A one-dimensional cluster A₂B with contact forces

The real line holds two bosons A of mass 1 and one particle B of mass 2. H = Σpᵢ²/2mᵢ + Σgᵢⱼδ(xᵢ − xⱼ) over three pairs (ħ = 1), where g(AA) = −2 and g(AB) = −1. Is A₂B stable, and where is the bottom E of its spectrum?

Decimal bounds, including those on the margin of stability, are rounded outwards (lower ones down, upper ones up). Percentages come from the printed bounds.

A pair of reduced mass μ has the cusp exp(−κ|x|), with κ = −μg: κ(AA) = 2 × 1/2 = 1 and κ(AB) = 1 × 2/3 = 2/3. So A₂ is bound at −½ × 1 × 2 = −1 and AB is bound at −½ × 2/3 × 1 = −1/3.

Hall–Post: the internal kinetic energy is the sum of the pairs' relative ones with weights (mᵢ + mⱼ)/4, and each weight divides that pair's energy. That gives E ≥ −1/(1/2) − 2 × (1/3)/(3/4) = −26/9 ≥ −2.8889.

Barta: E is at least the least Hψ/ψ of any positive ψ. The product ψ of the three cusps cancels every δ, and decays in each gap at the rate a = Σκ of the pairs spanning it. With vᵢ = −∂ᵢ ln ψ/mᵢ, the two orderings up to reflection have
ordering | a | v | Hψ/ψ = −Σ½mv² | probability
AAB | 5/3, 4/3 | −5/3, 1/3, 2/3 | −25/18 − 1/18 − 4/9 = −17/9 | 5/7
ABA | 5/3, 5/3 | −5/3, 0, 5/3 | −25/18 − 25/18 = −25/9 | 2/7
The least value, in ABA, proves E ≥ −25/9 ≥ −2.7778. The probabilities go as 1/Πa, halved for ABA with no separate mirror image, and averaging gives E ≤ −15/7 ≤ −2.1428.

The v need not be a gradient. Squaring ∂ᵢ + mᵢvᵢ proves E ≥ −max Σ½mv² whenever the separation speeds of two neighbours, before and after their exchange, add up to at least −2g: 4 for AA and 2 for AB. The optimum rounds to this, with v reversed and negated in mirror images.
ordering | v | Σ½mv²
AAB | −1.76, 0.24, 0.77 | 2.1705
ABA | −1.47, 0, 1.47 | 2.1609
In AAB, for instance, AA has 2 × 2 = 4 and AB has 0.53 + 1.47 = 2 with ABA. Hence E ≥ −2.1705.

For an upper bound, let the rate in a gap depend freely on the two groups that it separates: a = 1.6 for A–AB and 1.4 for B–A₂.
ordering | probability | v | Σ½mv² | contacts Σga
AAB | 0.6957 | −1.6, 0.2, 0.7 | 1.790 | −3.2 − 1.4 = −4.6
ABA | 0.3043 | −1.6, 0, 1.6 | 2.560 | −1.6 − 1.6 = −3.2
The unrounded entries give E ≤ −2.1495, and sums of 3, 8 and 24 such functions, with identical particles told apart and then symmetrized, give −2.1535, −2.1578 and −2.1583 (0.52 s).

Against E ≤ −2.1583, relative gaps are 34% for Hall–Post, 29% for Barta and 0.41% for the unrounded v, whose bound is −2.1672 (5 ms). Uncertified, the optimum's multipliers (and the trial state) give probability 0.658 (0.679) to AAB and 0.342 (0.321) to ABA, while ⟨δ⟩ is 1.16 (1.15) for AA and 1.01 (1.01) for AB.

Thresholds are −1 for B + A₂ and −1/3 for A + AB. So A₂B is stable, by at least 1.1583 and at most 1.1672, against B + A₂.